Quantum Max Cut on a graph with 7 vertices and 11 edges

On 7 qubits, hᵢⱼ = (1 − SWAPᵢⱼ)/2 projects on a singlet. Bound the top eigenvalue λ of Σ hᵢⱼ over the 11 edges 1–2, 2–3, 2–4, 2–6, 3–4, 3–5, 3–6, 4–5, 4–6, 5–6, 6–7.

Bounds are rounded outwards (lower ones down, upper ones up). Percentages come from the printed bounds, and the share of λ that the matching achieves is rounded down.

Any state's score bounds λ from below. A maximum cut, {1,3,4,7} | {2,5,6}, misses 2–6, 3–4, 5–6, and scores 8/2 as a product state. Singlets on the matching 2–4, 3–5, 6–7 leave 1/4 on the other edges, and score 3 + 8/4 = 5.

From above, a star of d edges has Σh ≤ (d+1)/2, so the positive parts of 2⟨h⟩ − 1 form a fractional matching. Its dual, yᵢ + yⱼ ≥ 1 with y = 1 on {2,6} and 1/2 on {3,4,5} (0 elsewhere), gives λ ≤ (11 + 3.5)/2 = 7.25.

Squares of Hermitian operators are nonnegative, and expand by h² = h and {hᵢⱼ, hᵢₖ} = (hᵢⱼ + hᵢₖ − hⱼₖ)/2.
  (4 − 2(h₁₂ + h₂₃ + h₂₄) − h₂₆)² = 16 − 7(h₁₂ + h₂₃ + h₂₄) − 4h₂₆ − 2(h₁₃ + h₁₄ + h₃₄) − (h₁₆ + h₃₆ + h₄₆), weight 17
  (9 − 5h₁₂ − 4(h₂₃ + h₂₄) − 2h₂₆)² = 81 − 40h₁₂ − 34(h₂₃ + h₂₄) − 19h₂₆ − 10(h₁₃ + h₁₄) − 5h₁₆ − 8h₃₄ − 4(h₃₆ + h₄₆), weight 5
  (5 − 3(h₃₅ + h₄₅) − 2h₅₆)² = 25 − 13.5(h₃₅ + h₄₅) − 10h₅₆ − 4.5h₃₄ − 3(h₃₆ + h₄₆), weight 8
  (7 − h₂₆ − 3(h₃₆ + h₄₆) − 2h₅₆ − 4h₆₇)² = 49 − 7h₂₆ − 18(h₃₆ + h₄₆) − 13h₅₆ − 22h₆₇ − 1.5(h₂₃ + h₂₄) − h₂₅ − 2h₂₇ − 4.5h₃₄ − 3(h₃₅ + h₄₅) − 6(h₃₇ + h₄₇) − 4h₅₇, weight 4
  (8 − 2h₂₆ − 3(h₃₆ + h₄₆ + h₅₆) − 4h₆₇)² = 64 − 15h₂₆ − 21(h₃₆ + h₄₆ + h₅₆) − 26h₆₇ − 3(h₂₃ + h₂₄ + h₂₅) − 4h₂₇ − 4.5(h₃₄ + h₃₅ + h₄₅) − 6(h₃₇ + h₄₇ + h₅₇), weight 9
  (3 − 2(h₃₄ + h₃₅ + h₄₅))² = 9 − 6(h₃₄ + h₃₅ + h₄₅), weight 27
The weighted sum is ≥ 0, with constant 17×16 + 5×81 + 8×25 + 4×49 + 9×64 + 27×9 = 1892. Dropping non-edges, each coefficient of −h should reach 322:
  1–2: 17×7 + 5×40 = 319, short by 3
  2–3, 2–4: 17×7 + 5×34 + 4×1.5 + 9×3 = 322
  2–6: 17×4 + 5×19 + 4×7 + 9×15 = 326
  3–4: 17×2 + 5×8 + 8×4.5 + 4×4.5 + 9×4.5 + 27×6 = 330.5
  3–5, 4–5: 8×13.5 + 4×3 + 9×4.5 + 27×6 = 322.5
  3–6, 4–6: 17×1 + 5×4 + 8×3 + 4×18 + 9×21 = 322
  5–6: 8×10 + 4×13 + 9×21 = 321, short by 1
  6–7: 4×22 + 9×26 = 322
Since h ≤ 1, λ ≤ (1892 + 4)/322 < 5.8882.

Diagonalization certifies 5.53484 ≤ λ ≤ 5.53485. Measured from the lower end, the stars are 31% off and these squares 6.4%. At level k of a hierarchy, a semidefinite program finds the best sum of squares of degree-k polynomials in Paulis or swaps:
  Pauli level 1 (16 moments): λ ≤ 6.8751, 24% off
  swap level 1 (81 moments): λ ≤ 5.5794, 0.81% off
  Pauli level 2 (81 moments): λ ≤ 5.5575, 0.41% off
  swap level 2 (141 moments, 0.6 s): λ ≤ 5.53485, <0.001% off

Uncertified ⟨h⟩ at swap level 1 (in brackets, the top eigenstate), for one edge of each symmetry class: 0.78 (0.78) on 1–2, 0.56 (0.57) on 2–3, 0.30 (0.27) on 2–6, 0.09 (0.00) on 3–4, 0.70 (0.73) on 3–5, 0.39 (0.38) on 3–6, 0.26 (0.21) on 5–6, 0.87 (0.92) on 6–7. The relaxation puts 7.560 on the 21 pairs within {1…7}, where a total spin ≥ 1/2 allows (7 − 1)(7 + 3)/8 = 7.5. That constraint alone gives 5.5756, closing 9% of the gap.

Total spin 7/2 scores 0. For each lower total spin S, the top eigenvalue, and its bound from swap level 1 with ⟨hS²⟩ = S(S+1)⟨h⟩ imposed:
  S = 5/2, irrep [6,1], dimension 7 − 1 = 6: 3.041; bound 3.042
  S = 3/2, irrep [5,2], dimension 21 − 7 = 14: 4.796; bound 4.820
  S = 1/2, irrep [4,3], dimension 35 − 21 = 14: 5.535; bound 5.574
Only S = 1/2 has a bound reaching λ.

By the printed squares alone, the matching achieves 5/5.8882 ≥ 84.9% of λ.